Delsarte–Yudin bounds for 80 particles on the sphere S⁷ with the Yukawa repulsion exp(−1.2r)/r

N = 80 classical particles lie on the unit sphere in ℝ⁸, and r is the chord between two. The energy E sums exp(−1.2r)/r over all 3160 pairs, and E₀ is its minimum.

Bounds are rounded outwards (lower ones down, upper ones up). Gaps come from the printed bounds.

Write exp(−1.2r)/r as f(t), with t = x·y = 1 − r²/2. The zonal polynomials of S⁷ are P₁ = t, P₂ = (8t² − 1)/7, P₃ = (10t³ − 3t)/7, P₄ = (40t⁴ − 20t² + 1)/21, P₅ = (56t⁵ − 40t³ + 5t)/21, P₆ = (896t⁶ − 840t⁴ + 180t² − 5)/231, … By the addition theorem, each structure factor S_k = 1 + (1/40) Σ_pairs P_k(t) is a sum of squares. For h = Σ c_k P_k,
E = 3200 c₀ − 40 h(1) + Σ_pairs (f − h) + 40 Σ_(k≥1) c_k S_k,
so E₀ ≥ 3200 c₀ − 40 h(1) if h ≤ f and c₁, c₂, … ≥ 0.

Where should h touch f? The uniform moments are ⟨t^j⟩ = 0, 1/8, 0, 3/80, 0, 1/64, … If S₁ to S_m vanished, a particle's 79 partners would have Σ t^j = 80⟨t^j⟩ − 1 = −1, 9, −1, 2, −1, 1/4, … up to j = m. Rule m, the Gauss or Radau quadrature for these sums, puts w partners at each root t of a polynomial. As f's derivatives are nonnegative, its Hermite interpolant there is an h ≤ f. Each has c_k ≥ 0, and proves E₀ ≥ 40 Σ w f. The last column is the rule's own 1 + Σ w P_(m+1)(t), which no real configuration can make negative. All entries are calculated from the unrounded t and w.
m | polynomial | t (w) | f(t) | lower bound | S_(m+1)
1 | 79t + 1 | −0.013 (79) | 0.1274 | 402.5 | −10
2 | (t + 1)(39t − 4) | −1 (8.26), 4/39 (70.74) | 0.04536, 0.1495 | 438.1 | −10
3 | 71t² + 7t − 8 | −0.389 (35.23), 0.290 (43.77) | 0.08123, 0.2008 | 466.04 | −1.7
4 | (t + 1)(40t² − t − 4) | −1 (1.22), −0.304 (40.09), 0.329 (37.7) | 0.04536, 0.08917, 0.2150 | 469.341 | −0.47
5 | 90t³ + 70t² − 13t − 7 | −0.839 (2.62), −0.275 (40.07), 0.337 (36.3) | 0.05218, 0.09214, 0.2180 | 469.735 | 2.9
At m = 6, the rule has a root outside (−1, 1). Rule 5 has S₇ = 1.4, S₈ = −0.043, S₉ = 0.88, S₁₀ = 1.3, S₁₁ = 1.2.

For an explicit h of degree 5, round the nodes to −0.85, −0.85, −0.3, −0.3, 0.35, 0.35 (doubled where h is tangent). Calculated unrounded and shown to 6 decimals, f's divided differences are
order 0: 0.051694, 0.051694, 0.089573, 0.089573, 0.223266, 0.223266
order 1: 0.046221, 0.068871, 0.101113, 0.205681, 0.406723
order 2: 0.041183, 0.05862, 0.160874, 0.309296
order 3: 0.031704, 0.085211, 0.228342
order 4: 0.04459, 0.119276
order 5: 0.062238
h = 0.051694 + 0.046221(t + 0.85) + 0.041183(t + 0.85)² + 0.031704(t + 0.85)²(t + 0.3) + 0.04459(t + 0.85)²(t + 0.3)² + 0.062238(t + 0.85)²(t + 0.3)²(t − 0.35)
= 0.129091 + 0.17273t + 0.182886t² + 0.19821t³ + 0.165954t⁴ + 0.062238t⁵
= 0.158175 + 0.239973 P₁ + 0.23263 P₂ + 0.169866 P₃ + 0.087126 P₄ + 0.023339 P₅.
Here f − h = (t + 0.85)²(t + 0.3)²(t − 0.35)² f⁽⁶⁾(ξ)/720 ≥ 0, h(1) = 0.91111 and E₀ ≥ 469.71.

Rule 5 violates S₈ ≥ 0. Linear programs go further, with h ≤ f proved in interval arithmetic.
degree | k > 5 held at S_k ≈ 0 | nearest shells t (w) with w ≥ 0.01, uncertified | lower bound | next S_k ≤ −0.002 (k ≤ 20) | seconds
8 | 8 | −0.831 (2.61), −0.275 (40.04), 0.337 (36.29) | 469.736 | – | 0.04

The best of 1000 numerical descents has, numerically, 2 kinds of site (64 + 16), with t from −1 to 0.500. Its verified energy gives 469.736 ≤ E₀ ≤ 470.265. Random positions average 512.80, so the correlation energy (the amount that the upper bound saves) is 42.54. Relative to the correlation energy, the gap is 159% at degree 1, 76% at 2, 9.9% at 3, 2.2% at 4, 1.2% at 5 and 1.2% at 8.

Of the remaining gap of 0.529, Σ (f − h) supplies 77.3% (all shares are uncertified, and from unrounded values). Here the trial's pairs are assigned to the relaxed optimum's nearest shell in t:
r | partners, relaxed | partners, trial | share of gap
1.152 | 36.3 | 36.8 | 61.8%
1.597 | 40.0 | 41.2 | 15.5%
1.914 | 2.61 | 0 | 0%
2.000 | 0.059 | 1 | under 0.1%
The S_k supply 22.7%. Forbidding P_k at degree 8 adds the last column to the relative gap. A 0 means zero within the solvers' tolerance.
k | c_k | relaxed S_k | trial S_k | share of gap | loss
1 | 0.240 | 0 | 0 | 0% | 561%
2 | 0.232 | 0 | 0.00019 | 0.3% | 152%
3 | 0.169 | 0 | 0 | 0% | 64%
4 | 0.0874 | 0 | 0.017 | 11.6% | 8.7%
5 | 0.0245 | 0 | 0 | 0% | 0.91%
6 | 0 | 2.9 | 3.4 | 0% | 0
7 | 0 | 1.4 | 0 | 0% | 0
8 | 0.00107 | 0 | 1.3 | 10.8% | 0.0042%

No slack term can exceed the gap, so a ground state has every r ≥ 0.46 (by interval bounds on the last f − h; the trial's least is 1.000) and S₁ ≤ 0.529/(40c₁) ≤ 0.056, or |Σx| ≤ 2.2.